A sum of squares for a multi-spin Ising model in a transverse field on an infinite chain of corner-sharing squares

Each site has a spin ½ with Pauli matrices X, Y, Z, and a string is a product of these. H is the sum of h over all shifts of the site numbers by multiples of 3. Enclose the ground-state energy per cell, e₀, for
  (a) h = −Z₁Z₂Z₃Z₄ − 2X₁ − 2X₂ − 2X₃
  (b) h = −3Z₁Z₂Z₃Z₄ − 4X₁ − 4X₂ − 4X₃
  (c) h = Z₁Z₂Z₃Z₄ − 5X₁ − 5X₂ − 5X₃
  (d) h = −3Z₁Z₂Z₃Z₄ − 4X₁ − X₂ − X₃

Bounds are rounded outwards (lower ones down, upper ones up). Unless stated otherwise, percentages come from the rounded numbers as printed.

(a) Giving each term its own lowest eigenvalue, e₀ ≥ −7. The aim is to write the energy as a constant plus squares A†A, whose means cannot be negative. H is unchanged by shifts. Average the ground state over them, and write ≃ between operators that then have equal means. In A†A, two strings with real coefficients leave a cross term only if they commute, and a relative factor i reverses that. Take
  A₁ = 6 − Z₁Z₂Z₃Z₄ − 2X₂ − 2X₃ − 2X₄
    A₁² = 49 − 12Z₁Z₂Z₃Z₄ − 24X₂ − 24X₃ − 24X₄ + 8X₂X₃ + 8X₂X₄ + 8X₃X₄ ≃ 49 − 12Z₁Z₂Z₃Z₄ − 24X₂ − 24X₃ − 24X₁ + 8X₂X₃ + 8X₂X₄ + 8X₃X₄
Let W = A₁², and compare it with the energy term by term:
operator | coefficient in W | in 12h
Z₁Z₂Z₃Z₄ | −12 | −12
X₁ | −24 | −24
X₂ | −24 | −24
X₃ | −24 | −24
X₂X₃ | 8 | 0
X₂X₄ | 8 | 0
X₃X₄ | 8 | 0
1 | 49 | 0
So 12h ≃ W − 49 − 8X₂X₃ − 8X₂X₄ − 8X₃X₄. As ⟨W⟩ ≥ 0 and no string's mean exceeds 1 in size, e₀ ≥ (−49 − 8 − 8 − 8)/12 = −73/12 ≥ −6.0834.

For an upper bound, take the state with X₁ = X₂ = X₃ = 1, repeated every three sites. Only products of the fixed strings have nonzero means, so ⟨Z₁Z₂Z₃Z₄⟩ = 0. This gives ⟨h⟩ = −2 − 2 − 2 = −6.

Hence −6.0834 ≤ e₀ ≤ −6, a gap of 1.4% of the trial energy's depth below the spectrum's mean (at 0). A ring of 12 sites gives −6.062 (uncertified).

(b) Term by term, e₀ ≥ −15. Average as before. Take
  A₁ = 8 − 2Z₁Z₂Z₃Z₄ − 3X₁ − 3X₂ − 2X₃
    A₁² = 90 − 32Z₁Z₂Z₃Z₄ − 48X₁ − 48X₂ − 32X₃ + 18X₁X₂ + 12X₁X₃ + 12X₂X₃
  A₂ = 4X₄ − 4X₅ + iZ₁Z₂Z₃Y₄
    A₂†A₂ = 33 − 32X₄X₅ − 8Z₁Z₂Z₃Z₄ ≃ 33 − 32X₁X₂ − 8Z₁Z₂Z₃Z₄
Let W = 2A₁² + A₂†A₂:
operator | in W | in 24h
Z₁Z₂Z₃Z₄ | 2·(−32) − 8 = −72 | −72
X₁ | 2·(−48) = −96 | −96
X₂ | 2·(−48) = −96 | −96
X₃ | 2·(−32) = −64 | −96
X₁X₂ | 2·18 − 32 = 4 | 0
X₁X₃ | 2·12 = 24 | 0
X₂X₃ | 2·12 = 24 | 0
1 | 2·90 + 33 = 213 | 0
So 24h ≃ W − 213 − 32X₃ − 4X₁X₂ − 24X₁X₃ − 24X₂X₃. Thus e₀ ≥ (−213 − 32 − 4 − 24 − 24)/24 = −99/8 = −12.375.

For an upper bound, start from the state with X₁ = X₂ = X₃ = 1, repeated every three sites. With c = cos θ and s = sin θ, U = exp(iθG/2) has U†PU = cP + i·sPG if P anticommutes with G. Apply U, with all its repeats, for
  G = Z₁Y₂Z₃Z₄, c₁ = 40/41, s₁ = 9/41
Only products of the fixed strings have nonzero means in the starting state, so ⟨Z₁Z₂Z₃Z₄⟩ = s₁ = 9/41, ⟨X₁⟩ = c₁² = 1600/1681, ⟨X₂⟩ = ⟨X₃⟩ = c₁ = 40/41. This gives ⟨h⟩ = −3·(9/41) − 4·(1600/1681) − 4·(40/41) − 4·(40/41) ≤ −12.2706.

Hence −12.375 ≤ e₀ ≤ −12.2706, a gap of 0.85% of the trial energy's depth below the spectrum's mean (at 0). A ring of 12 sites gives −12.280. Of the unrounded lower bound's slack in that ring, in shares rounded to add up, the squares in turn hold 51%, 3%, and the leftover terms 46%.

(c) Term by term, e₀ ≥ −16. Average as before. Take
  A₁ = 10 + Z₁Z₂Z₃Z₄ − 5X₂ − 5X₃
    A₁² = 151 + 20Z₁Z₂Z₃Z₄ − 100X₂ − 100X₃ + 50X₂X₃
Let W = A₁²:
operator | in W | in 20h
Z₁Z₂Z₃Z₄ | 20 | 20
X₁ | 0 | −100
X₂ | −100 | −100
X₃ | −100 | −100
X₂X₃ | 50 | 0
1 | 151 | 0
So 20h ≃ W − 151 − 100X₁ − 50X₂X₃. Thus e₀ ≥ (−151 − 100 − 50)/20 = −15.05.

For an upper bound, take the state with X₁ = X₂ = X₃ = 1, repeated every three sites. Then ⟨Z₁Z₂Z₃Z₄⟩ = 0. This gives ⟨h⟩ = −5 − 5 − 5 = −15.

Hence −15.05 ≤ e₀ ≤ −15, a gap of 0.33% of the trial energy's depth below the spectrum's mean (at 0). A ring of 12 sites gives −15.025.

(d) Term by term, e₀ ≥ −9. Average as before. Take
  A₁ = 6 − 9X₄ + 2X₅ − 3iZ₁Z₂Z₃Y₄
    A₁†A₁ = 130 − 108X₄ + 24X₅ − 36X₄X₅ − 54Z₁Z₂Z₃Z₄ ≃ 130 − 108X₁ + 24X₂ − 36X₁X₂ − 54Z₁Z₂Z₃Z₄
  A₂ = 3 − 7Z₁Z₂Z₃Z₄ + 3iY₁Z₂Z₃Z₄ + 2iZ₁Y₂Z₃Z₄ + iZ₁Z₂Y₃Z₄
    A₂†A₂ = 72 − 42Z₁Z₂Z₃Z₄ − 42X₁ − 28X₂ − 14X₃ + 12X₁X₂ + 6X₁X₃ + 4X₂X₃
Let W = A₁†A₁ + 3A₂†A₂:
operator | in W | in 60h
Z₁Z₂Z₃Z₄ | −54 + 3·(−42) = −180 | −180
X₁ | −108 + 3·(−42) = −234 | −240
X₂ | 24 + 3·(−28) = −60 | −60
X₃ | 3·(−14) = −42 | −60
X₁X₂ | −36 + 3·12 = 0 | 0
X₁X₃ | 3·6 = 18 | 0
X₂X₃ | 3·4 = 12 | 0
1 | 130 + 3·72 = 346 | 0
So 60h ≃ W − 346 − 6X₁ − 18X₃ − 18X₁X₃ − 12X₂X₃. Thus e₀ ≥ (−346 − 6 − 18 − 18 − 12)/60 = −20/3 ≥ −6.6667.

For an upper bound, start from the state with X₁ = X₂ = X₃ = 1, repeated every three sites. Apply U, with all its repeats, for
  G = Z₁Y₂Z₃Z₄, c₁ = 24/25, s₁ = 7/25
Then ⟨Z₁Z₂Z₃Z₄⟩ = s₁ = 7/25, ⟨X₁⟩ = c₁² = 576/625, ⟨X₂⟩ = ⟨X₃⟩ = c₁ = 24/25. This gives ⟨h⟩ = −3·(7/25) − 4·(576/625) − 24/25 − 24/25 = −6.4464.

Hence −6.6667 ≤ e₀ ≤ −6.4464, a gap of 3.4% of the trial energy's depth below the spectrum's mean (at 0). A ring of 12 sites gives −6.453. The squares hold 31%, 51%, and the leftover terms 18%.